Bounds on the charge dispersion of a superconducting island with Josephson energy −10 cos φ − 6 cos 2φ − 4 cos 3φ

A superconducting island has H = 4(n − g)² + V in units of its charging energy e²/2C, with V = −10 cos φ − 6 cos 2φ − 4 cos 3φ. The phase φ has period 2π, and n = −i d/dφ counts Cooper pairs, with no cut-off. The offset charge is g. V has a local minimum of −20.0 at φ = 0; local minima of 3.92 at φ ≈ ±2.18; local maxima of 6.08 at φ ≈ ±1.50; a local maximum of 8.00 at φ = π. Bound the charge dispersion, Δ, which is the ground energy at g = ½ minus that at g = 0.

Bounds, including derived ones, are rounded outwards (lower ones down, upper ones up). The relative width of Δ's interval comes from the printed numbers.

Gauging g away makes ψ periodic at g = 0 and antiperiodic at g = ½. Let E₀ be the lowest periodic level, and E₊ and E₋ the lowest even and odd antiperiodic ones, so that Δ = min(E₊, E₋) − E₀. In z = cos φ, V = −16z³ − 12z² + 2z + 6. Each of these states has the sign of a known function G, so μₜ = ∫zᵗ Gψ dφ are moments of a positive measure (Handy and Bessis). Write (H − E)Gh = GR, with primes for d/dz. Then ∫GRψ = 0 for h = zᵗ is their recursion, and their Hankel minors are nonnegative.
For E₀, with G = 1 and μ₀ = 1:
  R = (4z² − 4)h″ + 4zh′ + (−16z³ − 12z² + 2z + 6 − E)h
  −16μₜ₊₃ − 12μₜ₊₂ + 2μₜ₊₁ + [2(2t² + 3) − E]μₜ − 4t(t − 1)μₜ₋₂ = 0
  μ₃ = (6 − E + 2μ₁ − 12μ₂)/16
  μ₄ = (−18 + 3E + 34μ₁ − 4Eμ₁ + 44μ₂)/64
  μ₅ = (−62 − 11E − 98μ₁ + 12Eμ₁ + 196μ₂ − 16Eμ₂)/256
  μ₂μ₄ − μ₃² = (−36 + 12E − E² − 24μ₁ + 4Eμ₁ + 72μ₂ − 12Eμ₂ − 4μ₁² + 184μ₁μ₂ − 16Eμ₁μ₂ + 32μ₂²)/256 ≥ 0
For E₊, with G = cos(φ/2) and μ₀ = 1:
  R = (4z² − 4)h″ + (8z − 4)h′ + (−16z³ − 12z² + 2z + 7 − E)h
  −16μₜ₊₃ − 12μₜ₊₂ + 2μₜ₊₁ + [(4t² + 4t + 7) − E]μₜ − 4tμₜ₋₁ − 4t(t − 1)μₜ₋₂ = 0
  μ₃ = (7 − E + 2μ₁ − 12μ₂)/16
  μ₄ = (−37 + 3E + 54μ₁ − 4Eμ₁ + 44μ₂)/64
  μ₅ = (−3 − 11E − 286μ₁ + 12Eμ₁ + 340μ₂ − 16Eμ₂)/256
  μ₂μ₄ − μ₃² = (−49 + 14E − E² − 28μ₁ + 4Eμ₁ + 20μ₂ − 12Eμ₂ − 4μ₁² + 264μ₁μ₂ − 16Eμ₁μ₂ + 32μ₂²)/256 ≥ 0
For E₋, with G = sin(φ/2) and μ₀ = 1:
  R = (4z² − 4)h″ + (8z + 4)h′ + (−16z³ − 12z² + 2z + 7 − E)h
  −16μₜ₊₃ − 12μₜ₊₂ + 2μₜ₊₁ + [(4t² + 4t + 7) − E]μₜ + 4tμₜ₋₁ − 4t(t − 1)μₜ₋₂ = 0
  μ₃ = (7 − E + 2μ₁ − 12μ₂)/16
  μ₄ = (−5 + 3E + 54μ₁ − 4Eμ₁ + 44μ₂)/64
  μ₅ = (−99 − 11E − 30μ₁ + 12Eμ₁ + 340μ₂ − 16Eμ₂)/256
  μ₂μ₄ − μ₃² = (−49 + 14E − E² − 28μ₁ + 4Eμ₁ + 148μ₂ − 12Eμ₂ − 4μ₁² + 264μ₁μ₂ − 16Eμ₁μ₂ + 32μ₂²)/256 ≥ 0

An h with R > 0 contradicts this, and so excludes E. For G = 1 and E = −9.4,
  h = −z⁵ − z⁴ − z³ − z² − 1.7z − 0.4
  h′ = −5z⁴ − 4z³ − 3z² − 2z − 1.7
  h″ = −20z³ − 12z² − 6z − 2
  R = 16z⁸ + 28z⁷ + 26z⁶ − 89.4z⁵ − 42.2z⁴ + 53.4z³ + 18z² − 9.78z + 1.84
R is positive for −1 < z < 1, with minimum 0.10 at z ≈ 0.919. Here h changes sign at z ≈ −0.269. Kept only where h < 0, so that hR < 0, the test function is a trial state of energy below E, so E₀ < −9.4.
For G = cos(φ/2) and E = −12,
  h = z³ + 2z² − z + 1.4
  h′ = 3z² + 4z − 1
  h″ = 6z + 4
  R = −16z⁶ − 44z⁵ − 6z⁴ + 60.6z³ + 55.2z² − 64.2z + 14.6
R is positive for −1 < z < 1. As h > 0 too, the local energy E + R/h exceeds E, and E₊ > −12 (Barta).
The table has the best bounds found as more moments are used, each with an exactly checked h. Diagonalization guides the search for E.

moments up to | E₀ | E₊ | E₋ | Δ | seconds
z⁴ | [−18.2, 6.2] | [−17.5, 3.1] | [−13.6, 8.1] | ≤ 21.3 | 0.08
z⁶ | [−12.0, −6.4] | [−11.4, −8.2] | [0.08, 6.1] | ≤ 3.8 | 0.07
z⁸ | [−10.16, −9.57] | [−10.04, −9.72] | [3.9, 4.86] | ≤ 0.44 | 0.08
z¹⁰ | [−9.894, −9.852] | [−9.882, −9.862] | [4.480, 4.541] | ≤ 0.032 | 0.1
z¹² | [−9.8740, −9.8719] | [−9.87200, −9.87118] | [4.5141, 4.5171] | ≤ 0.00282 | 0.1
z¹⁶ | [−9.8729381, −9.8729362] | [−9.87156160, −9.87156093] | [4.5157887, 4.5157915] | [0.00137460, 0.00137717] | 0.2
z²⁰ | [−9.87293717, −9.87293715] | [−9.87156125, −9.87156124] | [4.51579020, 4.51579021] | [0.00137590, 0.00137593] | 0.3

The last interval for Δ has a width of 2.2×10⁻⁵ times its midpoint. At g = ½ the ground state is even about φ = 0 in this gauge, and the first excitation energy lies in [14.38735144, 14.38735146].

The same method gives Δ as the capacitance is scaled, with V and the unit of energy kept. The factor 3 was not tried, as diagonalization gives too small a Δ there.

factor | Δ
0.5 | [0.06332737, 0.06332763]
1 | [0.00137590, 0.00137593]
2 | [0.000005248, 0.000005266]